Bose–Bose mixture on the triangular superlattice at filling 1/2 + 1/2

Each site of the infinite triangular superlattice (a triangular lattice with A on one of its three sublattices and B on the others) holds any number of bosons a and b, with n = n_a + n_b. An A site (1/3 of all) has 6 AB bonds, and a B site has 3 AB bonds and 3 BB bonds.
H = −Σ_AB K_ij − 2 Σ_BB K_ij + Σ u_i, with K_ij = a_i†a_j + b_i†b_j + h.c. and u = 3n_a(n_a − 1) + 3n_b(n_b − 1) + 9n_a n_b, to which B sites add −2n.
Bound e, the lowest energy per site at mean density ⟨n_a⟩ = 1/2 and ⟨n_b⟩ = 1/2.

Bounds and percentage ranges are rounded outwards (lower ends down, upper ends up). Gaps and other percentages come from the printed numbers.

Anderson's bound writes H as a sum of overlapping cluster Hamiltonians h, each at least its lowest level. A chemical potential handles the density: replacing u by v = u + 5.4n shifts e by 5.4. Each h conserves N = Σ n, so small N can be diagonalized (levels at or near the minimum are rounded down, to certified floors). For the tail of large N, h is bounded by a sum of one-site floors, since ±K_ij ≤ n_i + n_j, and minimizing over the composition gives u ≥ 3n² − 3n before the shift on B.
An AB bond, from A to B, has h = −K₁₂ + (1/6)v₁ + (1/9)v₂. On |0, ab⟩, |b, a⟩, |a, b⟩, |ab, 0⟩ it is [79/45, −1, −1, 0; −1, 23/18, 0, −1; −1, 0, 23/18, −1; 0, −1, −1, 3.3]. For N = 0…3 the lowest levels, with their (N_a, N_b), are 0, −0.395 (1, 0), −0.4251 (2, 0), −0.076 (3, 0). For whole n the floor is 0.5n² − 0.6n ≥ 0.7n − 0.8 on A and (1/3)n² − (43/45)n ≥ 0.7n − 89/45 on B, so h ≥ 0.7N − 25/9, which is at least 0.0222 from N = 4 on.
A BB bond has h = −2K₁₂ + (2/9)(v₁ + v₂). On |a, b⟩, |ab, 0⟩ (symmetrized) it is [68/45, −4; −4, 158/45]. For N = 0…4 the lowest levels, with their (N_a, N_b), are 0, −1.244 (1, 0), −1.8774 (2, 0), −1.874 (3, 0), −1.226 (4, 0). For whole n the floor is (2/3)n² − (86/45)n ≥ n − 142/45 on each end, so h ≥ N − 284/45, which is at least −1.3112 from N = 5 on.
So e ≥ −5.4 + 2 × (−0.4251) − 1.8774 ≥ −8.128.

Trial states bound e from above. The best Gutzwiller product of one-site states that was found without phase separation has probabilities P(0), P(1), … ≈ 0.415, 0.465, 0.111, 0.009, <0.001, … with |⟨a⟩| = 0.58 and |⟨b⟩| = 0.58 on A, and 0.215, 0.483, 0.251, 0.047, 0.004, <0.001, … with |⟨a⟩| = 0.73 and |⟨b⟩| = 0.73 on B. From its unrounded amplitudes, on-site energy 0.834 and hopping −7.596 give e ≤ −6.762. Products of clusters of 2 and 1 sites, holding 1/3 of the BB bonds, give −6.779. Separating the species, each at density 1, in a cluster product, gives 1/2 × (−7.252) + 1/2 × (−7.252), or e ≤ −7.252.

In the table, a cluster's bonds first have equal weights within a class, each with its share of its ends. Then each u, n_a, n_b and bond gets its own weight. The chemical potential is optimized for every entry. Sectors up to the listed N are certified one by one, on symmetric states, which hold the lowest level by Perron–Frobenius. Gaps from the reweighted bounds to −7.252 are relative to T = 7.78, the size of the hopping energy in the phase-separated state.
clusters | sites | N ≤ | states in the largest sector | e ≥ (equal) | e ≥ (reweighted) | gap | seconds
bonds | 2, 2 | 18 | 100 | −8.128 | −8.089 | 11% | 3
pairs of adjacent bonds of one class | 3, 3, 3 | 8 | 117 | −7.892 | −7.802 | 7.1% | 2
triangles | 3 | 8 | 117 | −7.891 | −7.891 | 8.2% | 0.2
two triangles on one bond | 4, 4 | 10 | 1640 | −7.705 | −7.676 | 5.4% | 7

Once averaged over the lattice's symmetries, a state has the same ⟨n⟩, ⟨u⟩ and ⟨K⟩ throughout each class, and reweighting exploits that. The optimum of the equally weighted two triangles on one bond has these uncertified averages (leaving out a cluster whose bonds' best weights are nearly 0, where any missing share lies):
part | averages | its best share of the class's u or K
α: 1 A site of degree 3 | ⟨n⟩ = 0.63, ⟨u⟩ = 0.55 | 0.99
β: 1 B site of degree 3 | ⟨n⟩ = 1.15, ⟨u⟩ = 0.04 | 0.61
γ: 2 B sites of degree 2 | ⟨n⟩ = 1.11, ⟨u⟩ = −0.19 | 0.39
1 AB bond α–β | ⟨K⟩ = 1.64 | 0.58
2 AB bonds α–γ | ⟨K⟩ = 1.62 | 0.41
2 BB bonds β–γ | ⟨K⟩ = 2.19 | 1.00
After reweighting, ⟨u⟩ = 0.70 on A sites, ⟨u⟩ = 0.02 on B sites, ⟨K⟩ = 1.73 on AB bonds and ⟨K⟩ = 2.23 on BB bonds. Leaving the weights of n, of u or of the bonds unoptimized gives −7.689, −7.694 or −7.692. With all weights free, also making equivalent sites agree on every P(n) up to n = 4 gives −7.675. Thus −7.675 ≤ e ≤ −7.252, and the Gutzwiller bound is too high by 6.2% to 12% of T.

With the hopping scaled by s, using reweighted pairs of adjacent bonds of one class:
s | e ≥ | Gutzwiller e ≤
1/4 | −2.162 | −1.659
1/2 | −3.910 | −3.134
3/4 | −5.831 | −4.895
5/4 | −9.798 (limited by the tail) | −8.683
3/2 | −11.809 | −10.636
2 | −15.856 | −14.598
As e is concave in s, the true hopping energy at s = 1 is at least (−15.856 + 7.252)/1 = −8.604 and at most (−7.252 + 2.162)/0.75 < −6.786.